The hyperfine ground state of a copper complex with 15 nuclei

A spin 1/2, S₁, has H = Σ A S₁·I (model values, MHz) with 1 × ⁶³Cu (I = 3/2, A = 60), 4 × ³⁵Cl (I = 3/2, A = 4), 4 × ³¹P (I = 1/2, A = 3), 2 × ³¹P (I = 1/2, A = 2) and 4 × ³¹P (I = 1/2, A = 1). Bound the lowest energy E₀.

Bounds are rounded outwards (lower ones down, upper ones up), term by term in the sums for δ. Errors come from the printed bounds.

E₀ is at least the sum of the minima of H's parts, and for spins a ≤ b a dot product lies between −a(b+1) and ab. Nucleus by nucleus, E₀ ≥ −60×(1/2)×(3/2 + 1) − 4×4×(1/2)×(3/2 + 1) − 4×3×(1/2)×(1/2 + 1) − 2×2×(1/2)×(1/2 + 1) − 4×1×(1/2)×(1/2 + 1) = −110.

Call the groups' total spins S₂ to S₆. A star of bonds has no sign problem, so by Perron–Frobenius the ground state has each at its largest size, K = 3/2 for S₂, 4×3/2 = 6 for S₃, 4×1/2 = 2 for S₄, 2×1/2 = 1 for S₅ and 4×1/2 = 2 for S₆. Lieb–Mattis gives its total spin, S = |3/2 + 6 + 2 + 1 + 2 − 1/2| = 12. The collinear state gives E₀ ≤ −(1/2)×(60×3/2 + 4×6 + 3×2 + 2×1 + 1×2) = −62, and group by group E₀ ≥ −60×(1/2)×(3/2 + 1) − 4×(1/2)×(6 + 1) − 3×(1/2)×(2 + 1) − 2×(1/2)×(1 + 1) − 1×(1/2)×(2 + 1) = −97.

Slice the couplings into nested layers, each with one coupling to a sum of spins S(…):
  56 S₁·S₂ ≥ −56×(1/2)×(3/2 + 1) = −70
  S₁·S(2,3) ≥ −1×(1/2)×(15/2 + 1) = −4.25
  S₁·S(2,3,4) ≥ −1×(1/2)×(19/2 + 1) = −5.25
  S₁·S(2,3,4,5) ≥ −1×(1/2)×(21/2 + 1) = −5.75
  S₁·S(2…6) ≥ −1×(1/2)×(25/2 + 1) = −6.75
So E₀ ≥ −92.

For spin 1/2 and A > 0 the ground state has every group up and the central spin down, mixed with single flip-flops. Its energy is −ΣAK/2 − δ, where the secular equation reads δ = Σ A²K/(2ΣAK + 2δ − A). Here 2ΣAK = 248 and A²K = 60²×3/2 = 5400, 4²×6 = 96, 3²×2 = 18, 2²×1 = 4, 1²×2 = 2. The right side falls with δ, so upper and lower bounds alternate, starting from half the largest A:
  δ ≤ 30 gives δ ≥ 5400/248 + 96/304 + 18/305 + 4/306 + 2/307 ≥ 21.77 + 0.31 + 0.05 + 0.01 + 0.006 = 22.146
  δ ≥ 22.146 gives δ ≤ 5400/232.292 + 96/288.292 + 18/289.292 + 4/290.292 + 2/291.292 ≤ 23.25 + 0.34 + 0.07 + 0.02 + 0.007 = 23.687
  δ ≤ 23.687 gives δ ≥ 5400/235.374 + 96/291.374 + 18/292.374 + 4/293.374 + 2/294.374 ≥ 22.942 + 0.329 + 0.061 + 0.013 + 0.006 = 23.351
  δ ≥ 23.351 gives δ ≤ 5400/234.702 + 96/290.702 + 18/291.702 + 4/292.702 + 2/293.702 ≤ 23.008 + 0.331 + 0.062 + 0.014 + 0.007 = 23.422
So E₀ ≥ −(248/4 + 23.422) = −85.422, and E₀ ≤ −85.351.

From above, couple spins of sizes a and b to c (a ⊗ b → c), step by step. In a coupled state Sᵢ acts as gᵢS(X) (projection theorem), with g = 1 at first. Joining X to Y adds the energy G times the product S(X)·S(Y), where G = Σ A gᵢgⱼ over the bonds between them:
  Align S(3,4,5,6) to 11: g = 1/11 for spin 1, 2/11 for spin 2 and 6/11 for spin 6.
  S₁ with S₂, 1/2 ⊗ 3/2 → 1: product (2 − 0.75 − 3.75)/2 = −1.25, G = 60, energy −75; g scales by (0.75 − 1.25)/2 = −1/4 and 5/4.
  S(1,2) with S(3,4,5,6), 1 ⊗ 11 → 12: product (156 − 2 − 132)/2 = 11, G = 4×(−1/4)×(6/11) + 3×(−1/4)×(2/11) + 2×(−1/4)×(1/11) + 1×(−1/4)×(2/11) = −17/22, energy −8.5.
So E₀ ≤ −75 − 8.5 = −83.5, with S = 12.

Diagonalizing 6 states certifies −85.409 ≤ E₀ ≤ −85.408 MHz. Measured from the upper end, and relative to the 23.408 that it gains below the collinear state, the errors are 105% for nuclei, 50% for groups, 28% for layers, 0.060% for δ's lower bound on E₀ and 8.2% for the coupled state. At total Sᶻ = 12, ⟨Sᶻ⟩ ≈ −0.334 for S₁, 1.337 for S₂, 5.998 for S₃, 2.000 for S₄, 1.000 for S₅ and 2.000 for S₆, which add up to it apart from rounding.